Finite-size gap criteria for a qubit chain with a matrix-product ground state

On an infinite chain with the states |0⟩, |1⟩, Ω has amplitudes ⋯A(s₁)A(s₂)⋯, where
A(0) = [[0,2], [3,0]]
A(1) = [[3,0], [0,0]]
In H = Σhᵢ, each h projects 3 adjacent sites on the kernel of their density matrix in Ω. Bound the bulk gap Δ.

All bounds are rounded outwards (lower ones down, upper ones up). The percentage after “at least” comes from the printed bounds, and is rounded down.

The entries of A(s₁)A(s₂)A(s₃) give the 3-site states that occur in Ω:
(1,1): 18|001⟩ + 18|100⟩ + 27|111⟩
(1,2): 12|000⟩ + 18|110⟩
(2,1): 18|000⟩ + 27|011⟩
(2,2): 18|010⟩
They span 4 of 8 dimensions. Products of length 2 span all 2×2 matrices and 3 sites have exactly 4 zero-energy states. So on any longer stretch those differ only by their end indices, and Ω is the infinite chain's only one. The range of h is the orthogonal complement, spanned by these orthogonal vectors (squared norms in brackets):
φ₁ = |101⟩ (1)
φ₂ = 3|000⟩ − 2|011⟩ − 2|110⟩ (17)
φ₃ = |001⟩ − |100⟩ (2); φ₄ = 3|001⟩ + 3|100⟩ − 4|111⟩ (34)

H² is H plus anticommutators, and only those of overlapping terms can be negative. Projectors obey {h₁,h₂} ≥ −c(h₁ + h₂), where c² is the largest eigenvalue x < 1 of h₁h₂. Here its only eigenvalues are 0 and 1. So c ≤ 0, and likewise 4/17 at distance 2: H² ≥ (1 − 2Σc)H gives Δ ≥ 9/17.

Finite-size criteria. Let εₘ be the least nonzero level of m consecutive terms. Here ε₁₀ ≥ 0.5924, so for weights wⱼ the translates of (Σwⱼhⱼ)² sum to at least ε₁₀(Σwⱼ)²H/10, by Cauchy–Schwarz. That sum counts the products of terms n apart with weight qₙ = Σwⱼwⱼ₊ₙ. Compared with q₂H², it lacks only products of commuting terms, which are ≥ 0, and h² = h and {h,h′} ≤ h² + h′² bound its excess.
Knabe's flat weights: w = (1, 1, 1, 1, 1, 1, 1, 1, 1, 1), q = (10, 9, 8, 7, 6, 5, 4, 3, 2, 1), so 8H² + 4H ≥ (10²/10)·0.5924H, and Δ ≥ 0.2405.
Gosset and Mozgunov's j(m + 1 − j): w = (5, 9, 12, 14, 15, 15, 14, 12, 9, 5), q = (1342, 1287, 1152, 966, 756, 546, 356, 201, 90, 25), so 1152H² + 460H ≥ (110²/10)·0.5924H, and Δ ≥ 0.222.

The transfer map E(X) = ΣA(s)XA(s)ᵀ is [[9,4], [9,0]] on X₁₁,X₂₂ and [[0,6], [6,0]] on X₁₂,X₂₁. From (x + 6)(x + 3)(x − 6)(x − 12) = 0 its top eigenvalue is λ = 12, with left eigenvector L = diag(3, 1) and right R = diag(4, 3). The next in modulus is 6, so the correlation length is 1.44.

Upper bound. Superpose, with phases zˣ = e^(ikx), the states in which site x has B in place of A, where B(0) = e₁₁, B(1) = 0 in matrix units eᵢⱼ. A term of H feels only the copies with B under it, and each φ contributes:
φ | N = ⟨φ|BAA + zABA + z²AAB⟩ | tr(N†LNR)/‖φ‖²
φ₁ | 9ze₁₁ | 972
φ₂ | 18ze₂₂ | 972/17
φ₃ | −6ze₁₂ + 9ze₂₁ | 324
φ₄ | 18ze₁₂ + 27ze₂₁ | 2916/17
The sum 25920/17, over λ³tr(LR) = 25920, is the energy per site: 1/17 at k = 0. Copies 0,1,2,3 sites apart overlap by 1/15, 0, 1/60, 0, and the Fourier sum of all overlaps is the squared norm per site, 1/9. So Δ ≤ 9/17. The single mode Σₓe^(ikx)(Oₓ − ⟨O⟩)Ω with O = |0⟩⟨1| and k = 0 gives 9/17. Optimizing B on 1, 2, 3, 4, 5, 6 sites (4, 8, 16, 32, 64, 128 parameters, 0.1 s) gives Δ ≤ 9/17, 9/17, 9/17, 9/17, 9/17, 9/17 at k = 0.

The lower bounds from each length follow. A semidefinite program also finds a γ for which H² − γH splits into positive m-term pieces and positive distant products, so Δ ≥ γ.
m | largest matrix | εₘ ≥ | Knabe | Gosset–Mozgunov | unknowns in the program | γ | seconds
3 | 10 | 13/17 | none | none | 24 | 0.529411 | 0.05
4 | 20 | 13/17 | none | none | – | not run | 0.01
5 | 35 | 0.6672 | none | none | – | not run | 0.01
6 | 70 | 0.6672 | 0.0008 | none | – | not run | 0.03
7 | 126 | 0.6192 | 0.0668 | none | – | not run | 0.05
8 | 252 | 0.6192 | 0.158 | 0.0985 | – | not run | 0.1
9 | 462 | 0.5924 | 0.190 | 0.158 | – | not run | 0.4
10 | 924 | 0.5924 | 0.2405 | 0.222 | – | not run | 3

So Δ = 9/17 exactly. The level ε₁₀ exceeds Δ by at least 11%.

Multiplying A(1) by t and rebuilding h gives these brackets, from γ on 3 terms and B on 5 sites:
t | correlation length | Δ
1/3 | 12.0 | 0.0136 to 0.0137
1/2 | 5.36 | 0.0656 to 0.0657
1 | 1.44 | 0.529 to 0.530
2 | 0.550 | 0.947 to 0.948
3 | 0.383 | 0.989 to 0.990